Gap of a frustration-free condensate with 6 modes

N bosons with annihilators a, b, c, d, e, f have the Hamiltonian H/N, where H = B₁†B₁ + 3B₂†B₂ + 3B₃†B₃ + 3B₄†B₄ + B₅†B₅ + B₆†B₆ + 3B₇†B₇ + 2B₈†B₈ + B₉†B₉ + B₁₀†B₁₀ + 2B₁₁†B₁₁ + 2B₁₂†B₁₂ + 3B₁₃†B₁₃ and
B₁ = ac − b²
B₂ = ad − bc
B₃ = ae − bd
B₄ = ae − c²
B₅ = af − be
B₆ = af − cd
B₇ = bd − c²
B₈ = be − cd
B₉ = bf − ce
B₁₀ = bf − d²
B₁₁ = ce − d²
B₁₂ = cf − de
B₁₃ = df − e²
Bound the least nonzero level Δ as N → ∞.

All bounds are rounded outwards (lower ones down, upper ones up).

H is a sum of positive terms hᵢⱼ, one for each pair of particles. On monomials in the creation operators it acts by differentiation, and is an integer matrix. It conserves n(b) + 2n(c) + 3n(d) + 4n(e) + 5n(f). Two particles: H = [[1,−2], [−1,2]] on ac,b²; H = [[3,−3], [−3,3]] on ad,bc; H = [[6,−3,−6], [−3,6,−6], [−3,−3,12]] on ae,bd,c²; H = [[2,−1,−1], [−1,3,−2], [−1,−2,3]] on af,be,cd; H = [[2,−1,−2], [−1,3,−4], [−1,−2,6]] on bf,ce,d²; H = [[2,−2], [−2,2]] on cf,de; H = [[3,−6], [−3,6]] on df,e²; and H = 0 on any other pair. So a pair term has norm 15.

Upper bounds. A condensate φ on which every B vanishes has zero energy. Move one boson to an eigenvector of the weighted sum of ∇B∇Bᵀ/|φ|². That state is an eigenstate of H/N up to an error of order 1/√N, so each nonzero eigenvalue x is at least Δ. For example, by amplitudes a:b:c:d:e:f,
1:0:0:0:0:0 has [[0,0,0,0,0,0], [0,0,0,0,0,0], [0,0,1,0,0,0], [0,0,0,3,0,0], [0,0,0,0,6,0], [0,0,0,0,0,2]], x²(x − 1)(x − 2)(x − 3)(x − 6) = 0, so Δ ≤ 1.
0:0:0:0:0:1 has [[2,0,0,0,0,0], [0,2,0,0,0,0], [0,0,2,0,0,0], [0,0,0,3,0,0], [0,0,0,0,0,0], [0,0,0,0,0,0]], x²(x − 2)³(x − 3) = 0, so Δ ≤ 2.
32:16:8:4:2:1 has [[138,−378,−36,280,368,64], [−378,1326,−850,−424,−296,−32], [−36,−850,3390,−2244,−1624,−144], [280,−424,−2244,5003,−1916,−404], [368,−296,−1624,−1916,7184,−752], [64,−32,−144,−404,−752,2736]]/1365, so Δ ≤ 1.504.
1:1:1:1:1:1 has [[12,−9,−9,−1,5,2], [−9,18,−8,−1,−1,1], [−9,−8,36,−12,−7,0], [−1,−1,−12,29,−13,−2], [5,−1,−7,−13,26,−10], [2,1,0,−2,−10,9]]/6, x²(432x⁴ − 9360x³ + 72528x² − 236168x + 271985) = 0, so Δ ≤ 2.836.
1:2:4:8:16:32 has [[3792,−1008,−684,−200,32,64], [−1008,3264,−940,−556,−56,112], [−684,−940,3405,−1494,−376,216], [−200,−556,−1494,4427,−2966,604], [32,−56,−376,−2966,3266,−842], [64,112,216,604,−842,234]]/1365, so Δ ≤ 1.660.

Lower bounds. H² sums products of pair terms that coincide (≥ 0), share one particle (T) or are disjoint (R ≥ 0). If T + tR ≥ κH for n particles and some fixed t, averaging over the n-subsets of N particles gives T + tR(n − 3)/(N − 3) ≥ κH(N − 2)/(n − 2). For large N the left side is at most H², so Δ ≥ κ/(n − 2). For n = 3, κ is the least generalized eigenvalue away from the zero mode. On the worst classes of connected states on which H acts:
a²c,ab²: H = [[2,−2], [−2,2]], T = [[2,−2], [−2,2]], κ = 1
a²d,abc,b³: H = [[6,−3,0], [−6,4,−6], [0,−1,6]], T = [[18,−12,18], [−24,19,−42], [6,−7,24]], κ² − 7κ + 9 = 0, κ = (7 − √13)/2
a²f,abe,acd,b²d,bc²: H = [[4,−1,−1,0,0], [−2,9,−2,−6,−6], [−2,−2,7,−2,−6], [0,−3,−1,14,−6], [0,−3,−3,−6,18]], T = [[8,−8,−6,8,12], [−16,46,5,−62,−24], [−12,5,40,12,−90], [8,−31,6,120,−78], [12,−12,−45,−78,180]], 58κ⁴ − 1312κ³ + 9209κ² − 21516κ + 14436 = 0, κ = 1.146
abf,ace,ad²,b²e,bcd,c³: H = [[4,−1,−2,−2,−1,0], [−1,10,−4,−2,−3,−18], [−1,−2,12,0,−3,0], [−1,−1,0,8,−2,0], [−1,−3,−6,−4,12,−18], [0,−3,0,0,−3,36]], T = [[9,−4,−10,−12,0,36], [−4,90,−34,−16,23,−504], [−5,−17,90,18,−47,90], [−6,−8,18,42,−25,54], [0,23,−94,−50,139,−540], [6,−84,30,18,−90,864]], κ = 1.761
af²,bef,cdf,ce²,d²e: H = [[4,−1,−1,0,0], [−2,5,−2,−2,−2], [−2,−2,8,−6,−4], [0,−1,−3,12,−4], [0,−1,−2,−4,10]], T = [[8,−4,−7,8,6], [−8,14,−3,−12,−2], [−14,−3,47,−46,−28], [8,−6,−23,90,−40], [6,−1,−14,−40,64]], 204κ⁴ − 3683κ³ + 21761κ² − 46155κ + 27234 = 0, κ = 0.9525
bf²,cef,d²f,de²: H = [[4,−1,−2,0], [−2,5,−4,−4], [−2,−2,12,−6], [0,−2,−6,10]], T = [[8,−4,−16,16], [−8,17,−6,−20], [−16,−3,92,−70], [16,−10,−70,74]], 37κ³ − 499κ² + 1570κ − 1076 = 0, κ = 0.9543
cf²,def,e³: H = [[4,−2,0], [−4,5,−18], [0,−3,18]], T = [[8,−10,36], [−20,52,−252], [12,−42,216]], κ² − 14κ + 18 = 0, κ = 7 − √31
So Δ ≥ 0.952.
For n = 4, t = 1, κ is the least generalized eigenvalue away from the zero mode. On the worst classes of connected states on which H acts:
a³c,a²b²: H = [[3,−2], [−3,2]], T + R = [[6,−4], [−6,4]], κ = 2
af³,bef²,cdf²,ce²f,d²ef,de³: H = [[6,−1,−1,0,0,0], [−3,7,−2,−2,−2,0], [−3,−2,13,−6,−4,0], [0,−2,−6,14,−4,−6], [0,−2,−4,−4,16,−18], [0,0,0,−2,−6,24]], T + R = [[24,−8,−14,8,6,0], [−24,36,−6,−20,−18,48], [−42,−6,144,−88,−72,108], [24,−20,−88,166,−22,−132], [18,−18,−72,−22,284,−534], [0,16,36,−44,−178,510]], κ = 2.125
bf³,cef²,d²f²,de²f,e⁴: H = [[6,−1,−2,0,0], [−3,7,−4,−4,0], [−3,−2,18,−6,0], [0,−4,−12,13,−36], [0,0,0,−3,36]], T + R = [[24,−8,−32,16,0], [−24,42,−12,−40,144], [−48,−6,256,−124,216], [48,−40,−248,268,−1440], [0,12,36,−120,1080]], 49κ⁴ − 2633κ³ + 40480κ² − 205376κ + 287808 = 0, κ = 2.282
So Δ ≥ 1.

Lower bounds on Δ as n grows. Knabe's version uses only the n-particle gap ε and the pair term's norm, and the other columns are κ/(n − 2):
n | largest matrix | gap ε of H ≥ | Knabe (ε − 15)/(n − 2) | t = 0 | t = 1 | t = 100 | seconds
3 | 6 | 4 | none | 0.952 | 0.952 | 0.952 | 0.1
4 | 12 | 5 | none | 1 | 1 | 1 | 0.2
5 | 20 | 6 | none | 1 | 1 | 1 | 0.3
7 | 49 | 8 | none | 1 | 1 | 1 | 0.8
10 | 141 | 10.99 | none | 0.999999 | 0.999999 | 0.999999 | 2

So Δ = 1 exactly. A worst state (uncertified) at n = 10, t = 100 has mean composition 88:4:8:≈0:≈0:≈0%, against 100:0:0:0:0:0% for the best condensate above.